Bounds on the magnetization curve of the spin-1/2 Heisenberg antiferromagnet on the square-hexagon-dodecagon lattice with the diameters of its hexagons, J = (1/2, 1, 2/3, 1)

Spins 1/2 sit on the infinite square-hexagon-dodecagon lattice with the diameters of its hexagons. Its 2D cell has twelve sites (A1 to A12), and A8(0,1) is A8 shifted by (0,1) cells. Each cell's 24 bonds form four symmetry classes:
class 1, J₁ = 1/2: A1–A12, A2–A7, A3–A11, A4–A5, A6–A10, A8–A9 (making dimers)
class 2, J₂ = 1: A1–A8(0,1), A2–A4, A3–A6(1,0), A5–A7, A9–A12(0,−1), A10–A11(−1,0) (making dimers)
class 3, J₃ = 2/3: A1–A2, A3–A7, A4–A10, A5–A9, A6–A8, A11–A12 (making dimers)
class 4, J₄ = 1: A1–A3, A2–A11, A4–A8, A5–A6, A7–A12, A9–A10 (diameters, making dimers)
H = Σ J Sᵢ·Sⱼ − h Σ Sᶻᵢ counts each bond once, with ħ = 1. Bound the ground-state energy per site e at every h ≥ 0, and the field h* at which all spins become polarized.

Decimal bounds and ranges are rounded outwards (lower ends down, upper ends up). Gaps and the trial energy's size come from the rounded bounds.

Let c₁, c₂, c₃, c₄ be the mean of ⟨S·S⟩ over each class, and m that of ⟨Sᶻ⟩. Then e = (1/4)c₁ + (1/2)c₂ + (1/3)c₃ + (1/2)c₄ − hm. A piece with total spin T has Tᶻ ≤ T, so any rising line under its levels, plotted against T, is an operator inequality in Tᶻ. Averaged over the piece's symmetry copies, it holds for these means in any state. S₁, S₂, … are a piece's spins as listed, and a sum of spins shares its letter with its quantum number.

The bond A1–A12 has levels −3/4, 1/4 at T = 0, 1, so c₁ ≥ max[−3/4, 2m − 3/4].
The bond A1–A8(0,1) likewise gives c₂ ≥ max[−3/4, 2m − 3/4].
The bond A1–A2 likewise gives c₃ ≥ max[−3/4, 2m − 3/4].
The bond A1–A3 likewise gives c₄ ≥ max[−3/4, 2m − 3/4].
(a) On the four-arm star {A1, A2, A3, A12, A8(0,1)}, K = S₂+S₃+S₄+S₅ and T = S₁+K give S₁·K = (1/2)T(T+1) − (1/2)K(K+1) − 3/8. Its lowest level for each T is −1, −3/2, 1 at T = 1/2, 3/2, 5/2, and Tᶻ averages to 5m. So
  c₁ + c₂ + c₃ + c₄ ≥ max[−3/2, (25/2)m − 21/4].
(b) On the square {A1, A7, A3, A12} (opposite corners first), K = S₁+S₂, L = S₃+S₄ and T = K+L give K·L = (1/2)T(T+1) − (1/2)L(L+1) − (1/2)K(K+1). Its lowest level for each T is −2, −1, 1 at T = 0, 1, 2, and Tᶻ averages to 4m. So
  c₁ + c₃ + 2c₄ ≥ max[−2, 4m − 2, 8m − 3].
(c) On the three-arm star {A1, A2, A3, A8(0,1)}, K = S₂+S₃+S₄ and T = S₁+K give S₁·K = (1/2)T(T+1) − (1/2)K(K+1) − 3/8. Its lowest level for each T is −3/4, −5/4, 3/4 at T = 0, 1, 2, and Tᶻ averages to 4m. So
  c₂ + c₃ + c₄ ≥ max[−5/4, 8m − 13/4].
(d) The three-arm star {A1, A3, A12, A8(0,1)} has the levels of (c), and Tᶻ averages to 4m. So
  c₁ + c₂ + c₄ ≥ max[−5/4, 8m − 13/4].

Minimizing e under these, with c₁ ≤ 1/4, c₂ ≤ 1/4, c₃ ≤ 1/4, c₄ ≤ 1/4 and |m| ≤ 1/2, gives a broken line:
h | optimal c₁, c₂, c₃, c₄ | optimal m | e ≥
0 to 4/3 | −1/4, −1/2, −1/4, −1/2 | 1/8 | −31/48 − (1/8)h
4/3 to 13/6 | −1/4, −9/20, −9/20, −7/20 | 3/20 | −49/80 − (3/20)h
13/6 to 19/6 | −1/4, −1/4, −1/4, −1/4 | 1/4 | −19/48 − (1/4)h
above 19/6 | 1/4, 1/4, 1/4, 1/4 | 1/2 | 19/48 − (1/2)h
As e is concave in h, and its slope is at least −1/2, only the corners need proof, each by a positive combination of the inequalities:
  h = 0: e = (1/12)(c₁ + c₂ + c₃ + c₄) + (1/4)(c₂ + c₃ + c₄) + (1/6)(c₁ + c₂ + c₄) ≥ −1/8 − 5/16 − 5/24 = −31/48
  h = 4/3: e = (1/3)(c₂ − 2m) + (1/12)(c₁ + c₂ + c₃ + c₄) + (1/6)(c₁ + c₃ + 2c₄ − 4m) + (1/12)(c₂ + c₃ + c₄) ≥ −1/4 − 1/8 − 1/3 − 5/48 = −13/16
  h = 13/6: e = (1/2)(c₂ − 2m) + (1/12)(c₃ − 2m) + (1/4)(c₁ + c₃ + 2c₄ − 4m) ≥ −3/8 − 1/16 − 1/2 = −15/16
  h = 19/6: e = (1/4)(c₁ − 2m) + (1/2)(c₂ − 2m) + (1/3)(c₃ − 2m) + (1/2)(c₄ − 2m) ≥ −3/16 − 3/8 − 1/4 − 3/8 = −19/16

Trial states give upper bounds. In the cone state the spins have azimuth 0° at A1, 180° at A2, 180° at A3, 0° at A4, 180° at A5, 0° at A6, 0° at A7, 180° at A8, 0° at A9, 180° at A10, 0° at A11, 180° at A12 in every cell, and one polar angle θ. So e ≤ −(19/48) sin²θ + (19/48) cos²θ − (1/2)h cos θ, which is least at cos θ = (6/19)h, up to 1.
State 1 has all spins up: c₁ = 1/4, c₂ = 1/4, c₃ = 1/4, c₄ = 1/4 and m = 1/2, so e ≤ 19/48 − (1/2)h.

The pieces are added one at a time below. Gaps are relative to 0.395, the size of the trial energy at h = 0. The last column is what the inequalities allow once e is at most the trial energy, before that is rounded.
h | e ≥ from bonds | with (a) | with (b) | with (c) | with (d) | e ≤ | gap | m over its saturated value
0 | −1.188 | −0.771 | −0.771 | −0.730 | −0.646 | −0.395 (cone) | 64% | ≤ 0.50
0.5 | −1.188 | −0.771 | −0.771 | −0.730 | −0.709 | −0.415 (cone) | 74% | ≤ 0.58
1 | −1.188 | −0.799 | −0.799 | −0.771 | −0.771 | −0.474 (cone) | 75% | ≤ 0.66
1.5 | −1.188 | −0.875 | −0.855 | −0.838 | −0.838 | −0.573 (cone) | 67% | ≤ 0.74
2 | −1.188 | −0.969 | −0.917 | −0.913 | −0.913 | −0.711 (cone) | 51% | 0.06 to 0.82
2.5 | −1.188 | −1.063 | −1.021 | −1.021 | −1.021 | −0.889 (cone) | 33% | 0.19 to 0.90
3 | −1.188 | −1.157 | −1.146 | −1.146 | −1.146 | −1.106 (cone) | 10% | 0.40 to 0.98

Above h = 19/6 the lower bound equals the polarized state's energy, so h* ≤ 19/6 < 3.167. The cone is lower than that state up to h = 19/6. So h* = 19/6 exactly.